Casimir inequalities for the spin-(3/2, ½, 3/2) Heisenberg ladder with decorated rungs

Each cell n ∈ ℤ has spins aₙ, bₙ and cₙ of lengths 3/2, ½ and 3/2 (ħ = 1), and

H = Σₙ [aₙ·aₙ₊₁ + cₙ·cₙ₊₁ + aₙ·bₙ + bₙ·cₙ].

Bound the ground-state energy per cell, e, in exact rationals by adding angular momenta.

Bounds are rounded outwards (lower ones down, upper ones up), but a fraction's decimal after ≈ is rounded to the nearest. The gap and percentages come from the printed bounds, and the one after “at most” is rounded up.

Averaged over n, let x = ⟨aₙ·aₙ₊₁ + cₙ·cₙ₊₁⟩/2 and y = ⟨aₙ·bₙ + bₙ·cₙ⟩/2, so that e = 2x + 2y. A block here is two groups of spins, with one coupling inside each and one between them. The pairs in a group of total length A add up to [A(A + 1) − Σs(s + 1)]/2, and groups of lengths A ≥ B have a scalar product in [−B(A + 1), AB]. A block's lowest level, averaged over its images under the lattice's symmetries, is a linear inequality on the means, and a linear program combines these.

Single bonds give x ≥ −15/4 and y ≥ −5/4, so e ≥ −15/2 − 5/2 = −10.

Blocks of three spins:
- a₂·(a₁ + a₃) ≥ −3/2×(3 + 1), so x ≥ −3 (the last optimum had −15/4).
- b₁·(a₁ + c₁) ≥ −½×(3 + 1), so y ≥ −1 (was −5/4).
Then e = 2x + 2y ≥ −6 − 2 = −8. An optimal point is x = −3, y = −1.

Blocks of four spins:
- a₂·(a₁ + b₂ + a₃) ≥ −3/2×(7/2 + 1), so 2x + y ≥ −27/4 (was −7).
Then e = (2x + y) + y ≥ −27/4 − 1 = −31/4 = −7.75. An optimal point is x = −23/8, y = −1. Such blocks of five or six gain nothing in x and y alone.

All two-group blocks of up to six among seven consecutive spins (ordered a₁, b₁, c₁, a₂, …), with 10 unknowns, stay at −31/4.

From above, take products of blocks in which two groups at full length are coupled to their least total spin. The projection theorem gives the moments, and a bond between blocks has their product. Periods of 1, 2 and 3 cells were searched.
- Single spins, repeated every two cells: point a₁, c₁, b₂ up and b₁, a₂, c₂ down. Then x = −9/4 and y = −3/4, so e ≤ −6.
- Pairs: nothing lower was found.
- Up to five spins, repeated every two cells: couple a₁ + c₁ (spin 3) with b₁ to total spin 5/2, pointing up, so that, for example, ⟨a₁·b₁⟩ = −1, ⟨aᶻ₁⟩ = 10/7 and ⟨bᶻ₁⟩ = −5/14; likewise a₂ + c₂ with b₂, pointing down. Then x = −100/49 and y = −1, so e ≤ −298/49 ≈ −6.0816.

Numerically, locally translation-invariant density matrices on 7 spins certify e ≥ −8.089 (1 s for the best cluster tried), and a matrix-product state of bond dimension 32 certifies e ≤ −7.219 (2 s). The gap between the rational bounds −31/4 and −298/49 is 1.67, about 23% of |e| ≈ 7.219. By the numerical bounds, the rational lower bound's own error is at most 32% of that gap.

The matrix-product state has x = −2.700 and y = −0.910 (uncertified). Its excess over −31/4, which includes its own error, is the sum of each inequality's slack times its multiplier:

inequality | slack | multiplier | product
2x + y ≥ −27/4 | 0.440 | 1 | 0.440
y ≥ −1 | 0.090 | 1 | 0.090

These products, from the rounded means, add up to 0.530.

With coupling J on the y bonds, e = 2x + 2Jy. The inequalities above give:

J | optimal x, y | e ≥
0 to 1/2 | −3, −3/4 | −6 − (3/2)J
1/2 to 4 | −23/8, −1 | −23/4 − 2J